The three lowest ²S° levels of Si¹¹⁺, by Lehmann's method

Si¹¹⁺ has three electrons around a clamped point nucleus of charge Z = 14. In the continuum, H = Σᵢ(pᵢ²/2 − 14/rᵢ) + Σᵢ<ⱼ 1/rᵢⱼ hartree. The sector ²S° has spin 1/2, L = 0 and odd parity, with multiplets at E₁ ≤ E₂ ≤ …. Enclose E₁, E₂ and E₃.

Bounds and ranges are rounded outwards (lower ends down, upper ends up), with c and η rounded up. Gaps and the last table's ranges come from the printed numbers.

For a large nuclear charge Z, first-order perturbation theory gives:
order as Z → ∞ | configuration | energy | at Z = 14
1 | 2p²3p | −(11/36)Z² + 0.3340Z | −55.21
2 | 2p²4p | −(9/32)Z² + 0.2688Z | −51.36
3 | 2p²5p | −(27/100)Z² + 0.2340Z | −49.64
4 | 2p²6p | −(19/72)Z² + 0.2139Z | −48.73

Lehmann's method needs a proved count of the ²S° levels below some ρ. Bazley's inequality 1/r₁₂ ≥ P(P r₁₂ P)⁻¹P gives solvable Hamiltonians below H, where P projects on pairs from a set of hydrogenic and compact Slater-type orbitals. All omitted orbitals of each l are lowered to the first of them (marked ≥) and feel no repulsion, so the lowest state that uses one is infinitely degenerate, and caps every bound.
orbitals | states | cap (core + omitted orbitals) | E₁ ≥ | E₂ ≥ | E₃ ≥ | E₄ ≥
no repulsion | – | – | −59.889 | −55.125 | −52.92 | −51.723
2p–6p | 40 | ³Pᵉ + ≥7p at −48.955 | −55.694 | −51.772 | −50.014 | −49.075
2p–7p + 5 compact | 176 | ³Pᵉ + ≥8p at −48.329 | −55.471 | −51.560 | −49.814 | −48.886
2p–7p + 25 compact | 1448 | ³Pᵉ + ≥8p at −48.282 | −55.361 | −51.487 | −49.747 | −48.818
2p–10p + 25 compact | 2146 | ³Pᵉ + ≥11p at −47.560 | −55.361 | −51.487 | −49.747 | −48.817

From above, 500 Gaussians exp(−Σ aᵢⱼ rᵢ·rⱼ) times u·(v × w), with u, v and w linear in the rᵢ, projected on ²S°, give E₁ ≤ −55.3508498, E₂ ≤ −51.4751358 and E₃ ≤ −49.736646. E₁ and E₂ are at least 3.8 apart; E₂ and E₃ are at least 1.7 apart; E₃ and E₄ are at least 0.91 apart. So exactly three levels lie below ρ = −48.817.

If (H − x)(H − ρ)/(H + c) is negative on a j-dimensional trial space, with H + c > 0, at least j levels lie between x and ρ. For normalized Ritz vectors ψᵢ with values Uᵢ, the inverse is needed only on Rᵢ = (H − Uᵢ)ψᵢ, and only from above (Goerisch). Split H into kinetic and potential energy, T + V. In this sector H ≥ −55.361, so a dilation gives 0.74T + V ≥ −55.361/0.74. Hence H + c ≥ 0.26(T + 4) for c = 75.9 ≥ 0.26 × 4 + 55.361/0.74. Heat kernels then give a matrix η ≥ ⟨Rᵢ,(T + 4)⁻¹Rⱼ⟩. As (ρ + c)/0.26 ≤ 105, level i loses about 105ηᵢᵢ/(ρ − Uᵢ) while that is well below the spacings. Otherwise a higher vector's loss can drag down the levels beneath it. The proved bounds solve the whole 3×3 problem, in ball arithmetic.
20 Gaussians (1.8 s):
  U₁ = −55.244, ‖R₁‖² = 49.5, η₁₁ = 0.0844, proved E₁ ≥ −57.28
  U₂ = −51.371, ‖R₂‖² = 46.4, η₂₂ = 0.0905, proved E₂ ≥ −56.49
  U₃ = −49.642, ‖R₃‖² = 43.7, η₃₃ = 0.0839, proved E₃ ≥ −54.50
60 Gaussians (5.8 s):
  U₁ = −55.3473, ‖R₁‖² = 5.09, loss ≈ 105 × 0.00300/6.53 = 0.048, proved E₁ ≥ −55.3952
  U₂ = −51.471, ‖R₂‖² = 4.46, loss ≈ 105 × 0.00321/2.65 = 0.13, proved E₂ ≥ −51.598
  U₃ = −49.732, ‖R₃‖² = 4.31, loss ≈ 105 × 0.00317/0.915 = 0.36, proved E₃ ≥ −50.087
200 Gaussians (33 s):
  U₁ = −55.350815, ‖R₁‖² = 0.164, loss ≈ 105 × 3.48×10⁻⁵/6.53 = 5.6×10⁻⁴, proved E₁ ≥ −55.351370
  U₂ = −51.47509, ‖R₂‖² = 0.266, loss ≈ 105 × 4.44×10⁻⁵/2.66 = 0.0018, proved E₂ ≥ −51.47684
  U₃ = −49.73659, ‖R₃‖² = 0.276, loss ≈ 105 × 5.70×10⁻⁵/0.920 = 0.0065, proved E₃ ≥ −49.74305
500 Gaussians (210 s):
  U₁ = −55.3508498, ‖R₁‖² = 0.0115, loss ≈ 105 × 1.44×10⁻⁶/6.53 = 2.3×10⁻⁵, proved E₁ ≥ −55.3508728
  U₂ = −51.4751358, ‖R₂‖² = 0.0204, loss ≈ 105 × 1.97×10⁻⁶/2.66 = 7.8×10⁻⁵, proved E₂ ≥ −51.4752129
  U₃ = −49.736646, ‖R₃‖² = 0.0237, loss ≈ 105 × 2.47×10⁻⁶/0.920 = 2.8×10⁻⁴, proved E₃ ≥ −49.736927

Lower bounds with 500 Gaussians, and gaps relative to binding energies of about 8.61, 4.73 and 2.99:
method | E₁ | E₂ | E₃
comparison Hamiltonian | −55.361 (0.12%) | −51.487 (0.25%) | −49.747 (0.35%)
Lehmann without the weight 1/(H + c) | −55.35261 (0.020%) | −51.48282 (0.16%) | −49.7625 (0.86%)
one vector, ρ = the next comparison level | −55.3508844 (0.00040%) | −51.475251 (0.0024%) | −49.736927 (0.0094%)
one vector, ρ = the bound just proved for the level above | −55.3508843 (0.00040%) | −51.475250 (0.0024%) | −49.736927 (0.0094%)
all three vectors together | −55.3508728 (0.00027%) | −51.4752129 (0.0016%) | −49.736927 (0.0094%)
For E₁, moving ρ from −51.487 to −48.817 by including the higher vectors narrows the gap by a factor of 1.5.

Only a core of unnatural parity couples with a free electron to S°. The ²S° continuum starts at the lowest ³Pᵉ level of Si¹²⁺, which a separate calculation puts in [−46.742391, −46.742390]. The best enclosures follow, with each binding energy also written as 72/ν². The last two columns are the trial states', and uncertified.
i | Eᵢ | Eᵢ − E₁ | binding | ν | ⟨Σrᵢ⟩ | repulsion
1 | [−55.3508728, −55.3508498] | 0 | [8.608458, 8.608483] | [2.8920309, 2.8920352] | 1.71 | 4.400
2 | [−51.4752129, −51.4751358] | [3.87563, 3.87574] | [4.732744, 4.732823] | [3.900372, 3.900406] | 2.56 | 3.536
3 | [−49.736927, −49.736646] | [5.61392, 5.61423] | [2.99425, 2.99454] | [4.90344, 4.90369] | 3.66 | 3.090